Free energy of the three-state Potts ferromagnet on the pyrochlore lattice

The infinite pyrochlore lattice has sites A, B, C and D in each cell (x,y,z). The bonds are A–B, A–B(−1,0,0), A–C, A–C(0,−1,0), A–D, A–D(0,0,−1), B–C, B–C(1,−1,0), B–D, B–D(1,0,−1), C–D, C–D(0,1,−1) and their translates, where a bare letter means cell 0. Each site has one of the colours a, b, c, and δᵢⱼ is 1 for equal colours and 0 otherwise. The Boltzmann weight has a factor (3/2)^δᵢⱼ for each bond. Z sums these weights on a box of N sites with free boundaries. Bound p = lim (ln Z)/N, which is −βf per site.

Bounds are rounded outwards (lower ones down, upper ones up). Gaps and percentages come from the printed numbers.

The best product state found is uniform. By Gibbs–Bogoliubov, p is at least any state's entropy plus its mean log weight, here ln 3 + ln(3/2), so p ≥ 1.5040.

Order the sites by z, then y, then x, then letter, and write the weight as a product of one factor W per site, which depends on that site and on a few earlier ones, its shield. Summing over the last site turns its W into a number R(shield), and so on backwards, so each site multiplies Z by between min R and max R. Moving a positive factor from some sites in one W to their translates in another leaves p unchanged, and can make R more even. Each site is numbered 0, and its shield 1, 2, … is the first k of its list.
A: B(−1,0,0), C(0,−1,0), D(0,0,−1), D(0,1,−1), C(1,−1,0), D(1,0,−1), D(1,1,−1), D(−1,0,0), D(1,−1,0)
B: A, C(1,−1,0), D(1,0,−1), D(0,1,−1), D(1,1,−1), C(2,−1,0), D(2,0,−1), D(1,−1,0), D(−1,0,0)
C: B, A, D(0,1,−1), D(0,2,−1), D(−1,2,−1), D(1,1,−1), C(−1,0,0), D(−1,1,−1), D(−1,0,0)
D: C, B, A, D(−1,0,0), D(1,−1,0), D(0,−1,0), D(1,1,−1), D(2,−1,0), D(0,1,−1)
Shield states are listed up to permuting the colours.

With nothing moved, only the sites that interact with site 0 matter.
A: W = (3/2)^(δ₀₁ + δ₀₂ + δ₀₃), so R(aaa) = 27/8 + 2 = 43/8, R(aab) = R(aba) = R(abb) = 9/4 + 3/2 + 1 = 19/4, R(abc) = 3×3/2 = 9/2.
B: W = (3/2)^(δ₀₁ + δ₀₂ + δ₀₃), so R(aaa) = 27/8 + 2 = 43/8, R(aab) = R(aba) = R(abb) = 9/4 + 3/2 + 1 = 19/4, R(abc) = 3×3/2 = 9/2.
C: W = (3/2)^(δ₀₁ + δ₀₂ + δ₀₃), so R(aaa) = 27/8 + 2 = 43/8, R(aab) = R(aba) = R(abb) = 9/4 + 3/2 + 1 = 19/4, R(abc) = 3×3/2 = 9/2.
D: W = (3/2)^(δ₀₁ + δ₀₂ + δ₀₃), so R(aaa) = 27/8 + 2 = 43/8, R(aab) = R(aba) = R(abb) = 9/4 + 3/2 + 1 = 19/4, R(abc) = 3×3/2 = 9/2.
Hence 9/2 × 9/2 × 9/2 × 9/2 ≤ e^(4p) ≤ 43/8 × 43/8 × 43/8 × 43/8, and 1.504 ≤ p ≤ 1.682.

At k = 3, move factors from 1,2 of A to 0,2 of B; 1,3 of A to 0,3 of B; 2,3 of A to 0,3 of C; 2,3 of B to 0,3 of C; 1,2 of C to 0,1 of B; 2,3 of D to 0,1 of B; 1,2 of D to 0,1 of C and 1,3 of D to 0,2 of C.
A: W = (3/2)^(δ₀₁ + δ₀₂ + δ₀₃) · (16/17)^(δ₁₂ + δ₁₃ + δ₂₃), so R(aaa) = 2.8138 + 2×0.8337 ≈ 4.481, R(aab) = R(aba) = R(abb) = 2.118 + 1.412 + 0.941 = 4.471, R(abc) = 3×1.500 = 4.500.
B: W = (3/2)^(δ₀₁ + δ₀₂ + δ₀₃) · (17/16)^(δ₀₁ + δ₀₂ + δ₀₃) · (14/15)^(−δ₀₁ + δ₂₃), so R(aaa) = 4.0482 + 2×0.9333 ≈ 5.915, R(aab) = R(aba) = 2.721 + 1.594 + 1 = 5.315, R(abb) = 1.594 + 2.371 + 0.933 = 4.898, R(abc) = 1.7076 + 2×1.5938 ≈ 4.895.
C: W = (3/2)^(δ₀₁ + δ₀₂ + δ₀₃) · (17/16)^(δ₀₁ + δ₀₂ + δ₀₃) · (15/14)^(δ₀₃ − δ₁₂), so R(aaa) = 4.0482 + 2×0.9333 ≈ 5.915, R(aab) = 2.371 + 1.594 + 0.933 = 4.898, R(aba) = R(abb) = 2.721 + 1.594 + 1 = 5.315, R(abc) = 2×1.5938 + 1.7076 ≈ 4.895.
D: W = (3/2)^(δ₀₁ + δ₀₂ + δ₀₃) · (16/17)^(δ₁₂ + δ₁₃ + δ₂₃), so R(aaa) = 2.8138 + 2×0.8337 ≈ 4.481, R(aab) = R(aba) = R(abb) = 2.118 + 1.412 + 0.941 = 4.471, R(abc) = 3×1.500 = 4.500.
Hence, rounding outwards, 4.470 × 4.895 × 4.895 × 4.470 ≤ e^(4p) ≤ 4.500 × 5.915 × 5.915 × 4.500, and 1.542 ≤ p ≤ 1.641.

Next, arbitrary moved factors are optimized for each side separately, the lower one by a local search. The upper bound is then the Markov entropy decomposition, which replaces the entropy per site by that of a site given its shield. Gaps are relative to Δ = p − 1.5041, the gain over uniformly random states, which is 0.0710 at the midpoint of the best bounds.
k | shield states | p ≥ | p ≤ | gap/Δ | time
3 | 20 | 1.543 | 1.619 | 107% | 0.1 s
4 | 56 | 1.555 | 1.602 | 66% | 0.1 s
5 | 164 | 1.561 | 1.599 | 54% | 0.2 s
6 | 488 | 1.568 | 1.585 | 24% | 0.3 s
7 | 1,460 | 1.570 | 1.582 | 17% | 0.7 s
8 | 4,376 | 1.5712 | 1.5794 | 12% | 4 s
9 | 13,124 | 1.5715 | 1.5787 | 10% | 17 s

The Bethe approximation, 1.5611, lies 15% of Δ below the best lower bound. At k = 6, the upper bound is 1.682 with nothing moved, no better with one-site factors, 1.589 with pairs and 1.585 with triples, as with all factors.

The local distribution that attains the k = 9 upper bound has, uncertified, ⟨δᵢⱼ⟩ = 0.484, against 0.333 in the product state. With the weight (3/2)^(δᵢⱼ) changed to w^(δᵢⱼ), w = 5/4 gives p ≤ 1.3409 and w = 9/5 gives p ≤ 1.8908. As p is convex in ln w, with slope 3⟨δᵢⱼ⟩, chords to p ≥ 1.5715 prove 0.42 ≤ ⟨δᵢⱼ⟩ ≤ 0.59, averaged over bonds. For the entropy s = p − 3⟨δᵢⱼ⟩ ln(3/2) that means 0.85 ≤ s ≤ 1.07, out of ln 3 = 1.099.